Particular solutions in a notched pentagon

The vertices are A(1, 0), B(2, 1), C(4, 1), D(3, 3) and E(0, 1), anticlockwise. Enclose the lowest eigenvalues of the continuum −∇² with hard walls.

Bounds are rounded outwards (lower ones down, upper ones up), and the relative error ε is rounded up.

In polar coordinates about a corner, with θ = 0 on the next side and continuous across the polygon, write [ν] = J_ν(2.47r) sin νθ. If ν is a multiple of 180°/angle, this vanishes on both adjacent sides. The sum u of the terms below solves −∇²u = 2.47²u exactly, and is fitted to be small on the walls. Every fit starts from an accurate finite-element estimate of the level.

corner | angle | terms | r, θ at (2.6, 1.8) | value there
A | 90° | −0.59[2] − 0.89[4] | 2.408, 3.4° | −0.0593
B | 225° | 0.87[4/5] + 0.27[8/5] + 0.43[12/5] − 0.17[16/5] − 0.26[4] − 0.05[24/5] − 0.01[28/5] | 1.000, 53.1° | 0.5278
C | 63.43° | 2.91[2.838] − 1.88[5.675] | 1.612, 33.7° | 1.3026
D | 82.87° | −1[2.172] + 0.21[4.344] | 1.265, 37.9° | −0.4632
E | 78.69° | 0.17[2.287] + 0.85[4.575] | 2.720, 62.1° | −0.3067

side | u at its midpoint, corner by corner | proved bound on its size along the side
AB | −0.484 + 0.285 + 0.191 = −0.008 | 0.039
BC | 0.294 − 0.184 − 0.127 = −0.017 | 0.027
CD | −0.0493 − 0.0872 + 0.1438 = 0.0073 | 0.019
DE | −0.300 + 0.080 + 0.196 = −0.024 | 0.049
EA | 0.087 − 0.033 − 0.036 = 0.018 | 0.028

On the disc of radius 0.75 about (2.6, 1.8), the angular mean of u is 1.0012 J₀(2.47r), whose square integrates to 1.0012²π×0.75²(J₀² + J₁²), with J₀ = 0.3094 and J₁ = 0.5818 at the rim. So ‖u‖ ≥ 0.877. Then ε = (wall maximum)√area/‖u‖ ≤ 0.049√5/0.877 ≤ 0.13, and Moler–Payne puts a level between 2.47²/(1 ± ε), in [5.39, 7.02]. It is λ₁, since finite elements prove λ₂ ≥ 8.92. Longer sums, with the wavenumber refitted, give:

terms | relative error ε | lower | upper | time
16 | 0.082 | 5.63 | 6.64 | 0.2 s
24 | 0.0034 | 6.124 | 6.167 | 0.3 s
32 | 0.00026 | 6.1442 | 6.1475 | 0.4 s
40 | 4.4×10⁻⁵ | 6.14557 | 6.14612 | 0.3 s
48 | 5.9×10⁻⁶ | 6.145809 | 6.145882 | 0.6 s

With one corner left out and all 32 terms placed at the others, ε is 0.22 without B (ν = 4/5), 0.0017 without D (ν = 2.172), 0.00039 without E (ν = 2.287), 0.00024 without C (ν = 2.838) and 0.00023 without A (ν = 2).

Higher levels are enclosed in the same way, and numbered by finite-element bounds on their neighbours.

level | the one before ≤ | the next ≥ | ε, 48 terms | enclosure
2 | 6.15 | 12.8 | 1.1×10⁻⁵ | 8.99465 to 8.99485
3 | 9.00 | 16.8 | 2.1×10⁻⁵ | 12.97195 to 12.97250
4 | 13.0 | 18.8 | 1.2×10⁻⁵ | 17.11807 to 17.11849